One biased qubit and two modes with transverse coupling

With Pauli matrices X, Y, Z and untruncated oscillators a and b, in units of a's quantum,
H = 0.1X + 0.5Z + a†a + 2b†b + X(a + a†) + 0.5X(b + b†).
Bound the ground energy E from below, by sums of squares and by constraints on the ground state's moments.

Bounds are rounded outwards (lower ones down, upper ones up). Gaps and percentages come from the printed numbers, unless stated otherwise.

H is real. A Ritz state with up to 12 quanta gives E ≤ −1.3094522, which is S ≈ 0.800 below the uncoupled level at −0.5099. Dropping the squares A†A with A = X + a and 2A†A with A = 0.25X + b leaves −1.125 + 0.1X + 0.5Z, so E ≥ −1.6350, a gap of 0.41 S.

Any other squares A†A may be dropped too, if what remains acts on the qubit alone. Letting A combine a, a†, b, b† and qubit operators of the same symmetry gives −1.3855, closing 77% of that gap. Further terms in A, the best pair first, with the runners-up in brackets:
Za and Za†: −1.3415, 90% closed (in their place, the pair with Zb would reach about −1.3775 and that with Xa −1.3811).
iYa and iYa†: −1.3276, 94% closed (in their place, the pair with Xa would reach about −1.3299 and that with Xb −1.3399).

Pruned and rounded, such a certificate is H = R + Σ Qᵢⱼvᵢ†vⱼ, with Q positive semidefinite and given by its lower triangle:
v = (X, iY, Z, a, a†, b, iYa, iYa†, Za, Za†),
Q = [0.323; −0.279, 0.925; 0.028, 0.015, 0.013; 0.108, 0.068, 0.044, 0.188; 0.024, −0.088, −0.005, −0.027, 0.021; 0.5, 0, 0, 0, 0, 2; 0.07, −0.123, 0.002, −0.005, 0.03, 0, 0.065; −0.031, 0.105, 0.006, 0.03, −0.022, 0, −0.037, 0.029; −0.195, 0.721, 0.01, 0.029, −0.041, 0, −0.035, 0.048, 0.649; −0.039, 0.139, 0.008, 0.041, −0.029, 0, −0.048, 0.035, 0.064, 0.048].
Expanding reproduces H's terms with oscillators, for example:
Xa: 0.108 + 0.024 + 0.721 + 0.139 + 0.002 + 0.006 = 1
Xb: 0.5
a†a: 0.188 + 0.021 + 0.065 + 0.029 + 0.649 + 0.048 = 1
b†b: 2
a: −0.123 + 0.105 + 0.01 + 0.008 = 0
iYa: 0.195 − 0.039 − 0.068 − 0.088 = 0
Za: −0.07 + 0.031 + 0.044 − 0.005 = 0
a²: −0.027 − 0.037 + 0.064 = 0
Xa²: −0.048 + 0.048 = 0
Xa†a: −2·0.035 + 2·0.035 = 0
What remains is R = −1.359, so E ≥ −1.359. This short version closes 85% of the first gap.

Allowing every A that is linear in the oscillators is the same as minimizing ⟨H⟩ over moments of degree 2 with all ⟨A†A⟩ ≥ 0, and gives −1.3260. An eigenstate also has ⟨[H, O]⟩ = 0, which that optimum violates. Of the most violated cases, these four gain most, with shares from unrounded bounds:
[H, Xa] = −1 − Xa + iYa has the mean 0.055. Imposed alone, it closes 15% of what is left.
[H, Za] = −iY − 0.2iYa − Za − 2i(Ya² + Ya†a) − i(Yab + Yb†a) has the mean 0.067. Imposed alone, it closes 4.7% of what is left.
[H, iYa] = −Z + Xa − iYa − 0.2Za − 2(Za² + Za†a) − Zab − Zb†a has the mean 0.087. Imposed alone, it closes 1.6% of what is left.
[H, Xa²] = −2a − 2Xa² + iYa² has the mean −0.034. Imposed alone, it closes under 1% of what is left.
A ground state has ⟨O†[H, O]⟩ ≥ 0 as well, since O cannot lower its energy. The cases that limit the fourth moments are
O = a²: ⟨2Xa†²a + 2a†²a²⟩ ≤ 0.
O = ab: ⟨0.5Xa†b†a + Xa†b†b + 3a†b†ab⟩ ≤ 0.
O = b²: ⟨Xb†²b + 4b†²b²⟩ ≤ 0.

In the table O runs over the products whose commutator fits the degree, and ⟨Oᵢ†[H, Oⱼ]⟩ is a positive matrix.
constraints | moments | lower bound | gap/S | time
degree 2: squares | 32 | −1.3260 | 0.021 | 10 ms
and [H, O] | 32 | −1.3110 | 0.0019 | 10 ms
and O†[H, O] | 32 | −1.3110 | 0.0019 | 30 ms
degree 4: squares alone | 145 | −1.3260 | 0.021 | 60 ms
and O†[H, O] for O = a², ab, b² | 145 | −1.3111 | 0.0021 | 50 ms
and [H, O] | 145 | −1.30981 | 4.5e-4 | 70 ms
and O†[H, O] | 145 | −1.3094536* | 1.8e-6 | 0.2 s
*Proved, but the solver was too inaccurate to tell whether these constraints give more.
Squares of degree 4 alone gain nothing, as their quartic terms cannot cancel. The solver's residuals are bounded with the ground state's ‖aᵏψ‖ ≤ 1 and ‖bᵏψ‖ ≤ 0.25ᵏ, which follow from taking those powers for O. Maximizing ⟨H⟩ under the last row's constraints gives E ≤ −1.3094517 with no trial state.

With ⟨H⟩ held below the Ritz bound, the sixth row encloses these moments of the equal mixture of ground states:
moment | first row's optimum (uncertified) | proved
⟨X⟩ | −0.647 | [−0.83, −0.79]
⟨Z⟩ | −0.370 | [−0.337, −0.329]
⟨Xa⟩ | −0.891 | [−0.887, −0.880]
⟨Xb⟩ | −0.232 | [−0.2304, −0.2296]
⟨a²⟩ | 0.891 | [0.880, 0.887]
⟨a†a⟩ | 0.828 | [0.82, 0.84]
⟨b†b⟩ | 0.055 | [0.0544, 0.0549]